Temple and Schur bounds for Cr₄ as an open chain of 4

All 4 sites are Cr³⁺ (s = 3/2). H = Σ J Sᵢ·Sⱼ over 3 bonds (model values, cm⁻¹):
J = 16 on 2–3
J = 8 on 1–2
J = 7 on 3–4
Bound E(S), the lowest energy of total spin S, and find the ground state's spin.

Bounds are rounded outwards (lower ones down, upper ones up), and the squared elements w and the terms of Schur's sum are rounded up. Errors and differences come from the printed numbers.

With S(…) summing spins, H is H₀ = 8 S(1,3)·S₂ plus V = 8 S₂·S₃ + 7 S₃·S₄. If S(1,3) and S(1,2,3) have spins a and b, H₀ has Kambe's levels ε = −4 a(a+1) + 4 b(b+1) − 15. Piece by piece,
  7 S₃·S(2,4) ≥ −7×(3/2)×(3 + 1) = −42
  S₂·S₃ ≥ −(3/2)×(3/2 + 1) = −3.75
Pairs in several pieces get their full J: 7 + 1 = 8 on 2–3. So V ≥ −42 − 3.75 = −45.75.

By Weyl, a sector's nth level is at least its nth ε − 45.75; ρ is this bound for n = 2. Its first Kambe state has ⟨H⟩ = η ≥ E, where each bond of V adds J × projection factors × the dot product of the groups it joins. V's squared elements w to other states follow from 6j symbols, and only nonzero ones are listed. Temple gives E ≥ η − Σw/(ρ − η) if η < ρ. The Schur complement gives E ≥ L if L < ρ and Σ w/(ε − 45.75 − L) ≤ η − L.

S = 0, 4 multiplets: (a, b) = (3, 3/2) at ε = −48, (2, 3/2) at −24, (1, 3/2) at −8, (0, 3/2) at 0.
  η = −48 + 8×(1/2)×(−6) + 7×(4/5)×(−15/4) = −93, and ρ = −69.75.
  To (2, 3/2) at −24: w = (8 − 7)²×63/80 = 0.7875
  Temple: E ≥ −93 − 0.7875/23.25 ≥ −93.0339.
  Schur: L = −93.0339 works, as 0.7875/23.2839 ≤ 0.03383 ≤ 0.0339.

S = 1, 9 multiplets: (a, b) = (3, 3/2) at ε = −48, (2, 1/2) at −36, (3, 5/2) at −28, (2, 3/2) at −24, …
  η = −48 + 8×(1/2)×(−6) + 7×(4/5)×(−11/4) = −87.4, and ρ = −81.75.
  To (2, 1/2) at −36: w = 7²×7/8 = 42.875
  To (3, 5/2) at −28: w = 7²×9/25 = 17.64
  To (2, 3/2) at −24: w = (15×8 − 11×7)²×7/2000 = 6.4715
  To (2, 5/2) at −4: w = 7²×9/1000 = 0.441
  Temple: E ≥ −87.4 − 67.4275/5.65 ≥ −99.3341, worse than Weyl's −93.75.
  Schur: L = −92.5867 works, as 42.875/10.8367 + 17.64/18.8367 + 6.4715/22.8367 + 0.441/42.8367 ≤ 3.95647 + 0.93647 + 0.28339 + 0.0103 = 5.18663 ≤ 5.1867.

S = 2, 11 multiplets: (a, b) = (3, 3/2) at ε = −48, (2, 1/2) at −36, (3, 5/2) at −28, (2, 3/2) at −24, …
  η = −48 + 8×(1/2)×(−6) + 7×(4/5)×(−3/4) = −76.2, and ρ = −81.75.
  To (2, 1/2) at −36: w = 7²×63/40 = 77.175
  To (3, 5/2) at −28: w = 7²×21/25 = 41.16
  To (2, 3/2) at −24: w = (5×8 − 7)²×63/2000 < 34.304
  To (2, 5/2) at −4: w = 7²×21/1000 = 1.029
  Temple fails, as η ≥ ρ.
  Schur: L = −89.9192 works, as 77.175/8.1692 + 41.16/16.1692 + 34.304/20.1692 + 1.029/40.1692 ≤ 9.44707 + 2.545581 + 1.700812 + 0.025617 = 13.71908 ≤ 13.7192.

S = 3, 10 multiplets: (a, b) = (3, 3/2) at ε = −48, (3, 5/2) at −28, (2, 3/2) at −24, (1, 3/2) at −8, …
  η = −48 + 8×(1/2)×(−6) + 7×(4/5)×(9/4) = −59.4, and ρ = −73.75.
  To (3, 5/2) at −28: w = 7²×24/25 = 47.04
  To (2, 3/2) at −24: w = (5×8 + 3×7)²×63/2000 < 117.212
  To (2, 5/2) at −4: w = 7²×3/125 = 1.176
  Temple fails, as η ≥ ρ.
  Schur: L = −79.5391 works, as 47.04/5.7891 + 117.212/9.7891 + 1.176/29.7891 ≤ 8.1256154 + 11.9737259 + 0.0394776 = 20.1388189 ≤ 20.1391.

Diagonalization certifies −93.016941 ≤ E(0) ≤ −93.016940. Errors from that upper end, relative to η − E ≈ −93 + 93.01694 = 0.01694, with Schur and Ritz keeping the lowest Kambe states exactly:
  Weyl: ≥ −93.75 (4327%)
  Temple: ≥ −93.0339 (100%)
  1 state: ≥ −93.0339 (100%), ≤ −93 (100%)
  2 states: ≥ −93.016952 (0.071%), ≤ −93.016929 (0.065%)
Second-order perturbation theory, −93 − 0.7875/24 ≈ −93.0328, is too low by 94% of η − E.

For other spins Weyl gives E(4) ≥ −73.75 from (3, 5/2), E(5) ≥ −45.75 from (3, 7/2), E(6) ≥ −9.75 from (3, 9/2). So S = 0 is lowest, by between −92.5867 + 93.01694 = 0.43024 and −87.4 + 93.016941 = 5.616941 cm⁻¹.